The vorticity at which a superconducting disc nucleates in a non-uniform field

The linearized Ginzburg–Landau operator H = (−i∇ − A)² + 4r² acts on the continuum disc r < 1, with ∂ψ/∂r = 0 at r = 1. The field is B = 10 − 16r², plus a line of 2/3 flux quanta at the centre, where ψ vanishes, so A_φ = (2/3)/r + 5r − 4r³. Which angular factor e^(imφ) has the lowest level E, and what is E?

Bounds, including those on the potential, are rounded outwards (lower ones down, upper ones up). Gaps come from the printed numbers.

The enclosed flux is Φ = 2/3 + 5r² − 4r⁴ quanta, and sector m has the potential (m − Φ)²/r² + 4r². Since 2/3 ≤ Φ ≤ 107/48, any m < 0 or m > 3 has a higher potential everywhere than the nearer of those two, and can't be lowest. Put x = r² and write the radial function as r^|m − 2/3| f(x). For f > 0 obeying the boundary conditions, a sector's lowest level lies within the range of Hf/f (Barta). When its numerator and denominator are expanded in x^j(1 − x)^(n − j), with n the larger degree, Hf/f is a weighted mean of the ratios of their coefficients. Numerical solutions suggest separating the sectors at 4.13.

The potential alone exceeds 6.7 for m = 0.

m = 2: Hf = [−12x f″ − 28f′ − (40 − 119x + 120x² − 48x³)f]/3, with f′(1) = −(2/3)f(1).
  f = 38 − 71x + 103x² − 115x³ + 98x⁴ − 60x⁵ + 23x⁶ − 4x⁷, f′ = −71 + 206x − 345x² + 392x³ − 300x⁴ + 138x⁵ − 28x⁶,
  Hf/f = (468 − 878x + 811x² + 2113x³ − 10573x⁴ + 20662x⁵ − 22540x⁶ + 14801x⁷ − 6116x⁸ + 1584x⁹ − 192x¹⁰)/(114 − 213x + 309x² − 345x³ + 294x⁴ − 180x⁵ + 69x⁶ − 12x⁷).
The ratios are 468/114 ≈ 4.11, 3802/927 ≈ 4.10, 13969/3522 ≈ 3.97, 33153/8139 ≈ 4.07, 51454/12579 ≈ 4.09, 54321/13533 ≈ 4.01, 40552/10236 ≈ 3.96, 21580/5361 ≈ 4.03, 7605/1857 ≈ 4.10, 1524/384 ≈ 3.97, 140/36 ≈ 3.89, all below 4.13.

m = 1: Hf = [−12x f″ − 16f′ − (10 − 95x + 120x² − 48x³)f]/3, with f′(1) = −(1/6)f(1).
  f = 32 − 45x + 71x² − 75x³ + 58x⁴ − 33x⁵ + 12x⁶ − 2x⁷, f′ = −45 + 142x − 225x² + 232x³ − 165x⁴ + 72x⁵ − 14x⁶,
  Hf/f = (400 − 486x + 175x² + 2367x³ − 7825x⁴ + 12776x⁵ − 12583x⁶ + 7904x⁷ − 3214x⁸ + 816x⁹ − 96x¹⁰)/(96 − 135x + 213x² − 225x³ + 174x⁴ − 99x⁵ + 36x⁶ − 6x⁷).
The ratios are 400/96 ≈ 4.17, 3514/825 ≈ 4.26, 13801/3318 ≈ 4.16, 34271/8139 ≈ 4.21, 56820/13383 ≈ 4.25, 64897/15330 ≈ 4.23, 51781/12336 ≈ 4.20, 28653/6861 ≈ 4.18, 10496/2517 ≈ 4.17, 2293/549 ≈ 4.18, 234/54 ≈ 4.33, all above 4.13.

m = 3: Hf = [−12x f″ − 40f′ − (70 − 143x + 120x² − 48x³)f]/3, with f′(1) = −(7/6)f(1).
  f = 30 − 62x + 74x² − 55x³ + 23x⁴ − 4x⁵, f′ = −62 + 148x − 165x² + 92x³ − 20x⁴,
  Hf/f = (380 + 934x − 7086x² + 16320x³ − 19571x⁴ + 13721x⁵ − 5972x⁶ + 1584x⁷ − 192x⁸)/(90 − 186x + 222x² − 165x³ + 69x⁴ − 12x⁵).
The ratios are 380/90 ≈ 4.22, 3974/534 ≈ 7.44, 10092/1440 ≈ 7.01, 14698/2301 ≈ 6.39, 15029/2364 ≈ 6.36, 10887/1584 ≈ 6.87, 4929/672 ≈ 7.33, 1181/165 ≈ 7.16, 118/18 ≈ 6.56, all above 4.13.

So the ground state has m = 2. Polynomials fitted to flatten Hf/f about the numerical energies, checked exactly, for it and for m = 1, which lies about 0.194 higher:
degree | E ≥ | E ≤ | m = 1 level ≥ | ≤ | E's gap/splitting | seconds
3 | 1.4 | 5.7 | 2.8 | 5.1 | 22 | 0.01
4 | 3.4 | 4.6 | 3.91 | 4.44 | 6.2 | 0.01
6 | 3.991 | 4.043 | 4.196 | 4.226 | 0.27 | 0.02
8 | 4.0172 | 4.0187 | 4.21112 | 4.21194 | 0.0077 | 0.03
11 | 4.0179590 | 4.0179634 | 4.2115378 | 4.2115403 | 2.3e-5 | 0.05
15 | 4.01796119565 | 4.01796119649 | 4.21153906111 | 4.21153906160 | 4.3e-9 | 0.07

The candidate sectors' lowest levels are about 11.086 (m = 0), 4.212 (m = 1), 4.018 (m = 2) and 6.785 (m = 3).

The lowest sector as B is scaled, with the flux line fixed:
factor | m | lower | upper
0.3 | 1 | 2.6597 | 2.6598
0.55 | 1 | 2.8564 | 2.8565
0.85 | 1 | 3.6186 | 3.6187
1 | 2 | 4.0179 | 4.0180
1.1 | 2 | 4.0064 | 4.0065
So E is lower at factor 1.1 than at 1, although the field is stronger.